Quantum bond vibrations in a C₂₂H₁₆ skeleton with two six-membered rings and two eight-membered rings

In a Su–Schrieffer–Heeger model without Coulomb terms, 22 π electrons in all, each of spin ½, move on 22 carbon atoms, bonded along 1–2–3–4–5–6–1, 3–12–13–14–15–16–17–18–11–12, 4–7–8–9–10–11, 9–22–21–20–19–10. The one-electron matrix h has −t on each of the 25 bonds, and each t is the coordinate of its own untruncated oscillator, with the potential (t − 1)²/κ and the quantum ω. In units of an unstrained bond's hopping, κ = 0.8 and ω = 0.1. Enclose the ground energy E, counted from the free oscillators' zero-point energy.

Bounds are rounded outwards (lower ones down, upper ones up), and both terms of a bond's energy are rounded so as to lower it. The tables' gaps come from the printed numbers.

At t = 1, det(x + h) = (x¹¹ + 3x¹⁰ − 8x⁹ − 28x⁸ + 17x⁷ + 87x⁶ − 2x⁵ − 110x⁴ − 24x³ + 49x² + 17x − 1)(x¹¹ − 3x¹⁰ − 8x⁹ + 28x⁸ + 17x⁷ − 87x⁶ − 2x⁵ + 110x⁴ − 24x³ − 49x² + 17x + 1). The occupied Hückel levels are −2.460, −2.145, −1.978, −1.598, −1.494, −1.469, −1.164, −1.064, −0.872, −0.492, −0.051, which give −29.574. A Lewis structure that doubles 1–6, 2–3, 4–5, 7–8, 9–22, 10–19, 11–18, 12–13, 14–15, 16–17, 20–21, at t = 1.8, gives E ≤ −11·2.8 = −30.8.

At any geometry the electrons' energy is at least −tr|X|, with X = h − μ, and tr|X| ≤ tr(A + XA⁻¹X)/2 for every matrix A > 0. That is quadratic in the t's, so H lies above a set of softened harmonic oscillators. For μ = 0 and a diagonal A, each atom adds −A/2. A bond gains −ct², with c the mean of 1/A on its two atoms, and its ground energy is −c/(1 − κc) + (ω/2)(√(1 − κc) − 1).
A = 2.3, as in McClelland's bound, gives E ≥ −22·1.15 − 25(0.6667 + 0.0097) = −42.21. Better, take A = 2.2 on the 16 atoms with two bonds and 2.6 on the six atoms with three bonds:
twelve bonds of type 2–2: c = 5/11, 1 − κc = 7/11, energy −0.7143 − 0.0102
eight bonds of type 2–3: c = 60/143, 1 − κc = 95/143, energy −0.6316 − 0.0093
five bonds of type 3–3: c = 5/13, 1 − κc = 9/13, energy −0.5556 − 0.0084
So E ≥ −(16·2.2 + 6·2.6)/2 − 12·0.7245 − 8·0.6409 − 5·0.564 = −42.0412.

From above, relaxing the bonds to t = 1 + κp, with p the bond order, moves the levels to −3.52, −3.18, −2.92, −2.33, −2.26, −2.22, −1.69, −1.60, −1.36, −0.83, −0.41, at an elastic cost of 7.602. From the unrounded levels, that determinant gives E ≤ −37.017, and mixing in states with one phonon and one electron–hole pair gives E ≤ −37.104 (50 ms). The unrounded levels' HOMO–LUMO gap goes from 0.103 to 0.810. The tables give upper minus lower bound relative to the upper bound's gain over Hückel, here 7.530. The choice A = |X|, with μ at the Fermi level, makes the inequality exact at one geometry. At the relaxed one its diagonal is 2.02, 1.98, 2.25, 2.26, 1.98, 2.02, 1.94, 1.94, 2.26, 2.25, 2.17, 2.17, 1.85, 1.93, 1.91, 1.91, 1.93, 1.85, 1.98, 2.02, 2.02, 1.98. The first two rows are worked above, and the last bound is a separate certificate with a full matrix A.
A | E ≥ | gap
a number | −42.21 | 68%
by number of bonds | −42.0412 | 66%
|X| with every t ≈ 1.47 | no bound: the oscillators are unstable | undefined
|X| at the relaxed geometry | no bound: the oscillators are unstable | undefined
optimized (50 ms) | −37.492 | 5.2%

The optimized A leaves frequencies of 0.09 to 0.83 times ω. Against the determinant it loses 0.475, 6.7% of that in the potential's minimum and 93.3% in zero-point energy, while the phonon admixture gains 0.087. Uncertified:
bonds | Hückel p | relaxed t | mean t in the lower bound
1–2, 19–20 | 0.70 | 1.55 | 1.55
1–6, 20–21 | 0.62 | 1.51 | 1.50
2–3, 10–19 | 0.58 | 1.49 | 1.48
3–4, 9–10 | 0.50 | 1.45 | 1.44
3–12, 10–11 | 0.49 | 1.31 | 1.33
4–5, 9–22 | 0.58 | 1.49 | 1.49
4–7, 8–9 | 0.50 | 1.32 | 1.32
5–6, 21–22 | 0.70 | 1.55 | 1.54
7–8 | 0.74 | 1.68 | 1.66
11–12 | 0.27 | 1.18 | 1.31
11–18, 12–13 | 0.74 | 1.67 | 1.52
13–14, 17–18 | 0.48 | 1.28 | 1.44
14–15, 16–17 | 0.76 | 1.70 | 1.53
15–16 | 0.47 | 1.27 | 1.44

one change | range of relaxed t | E ≥, relaxed A | E ≥, optimized A | E ≤ | gap
ω = 0.03 | as above | unstable | −37.179 | −37.044 | 1.8%
ω = 0.3 | as above | unstable | −38.327 | −37.253 | 14%
ω = 0.5 | as above | unstable | −39.077 | −37.377 | 22%
ω = 1 | as above | unstable | −40.760 | −37.625 | 39%
κ = 0.1 | 1.03 to 1.08 | −30.613 | −30.601 | −30.504 | 10%
κ = 0.2 | 1.05 to 1.16 | −31.617 | −31.598 | −31.437 | 8.6%
κ = 0.3 | 1.07 to 1.24 | −32.606 | −32.585 | −32.372 | 7.6%
κ = 1.2 | 1.27 to 2.08 | unstable | −41.447 | −40.960 | 4.3%
κ = 1.5 | 1.32 to 2.38 | unstable | −44.436 | −43.885 | 3.9%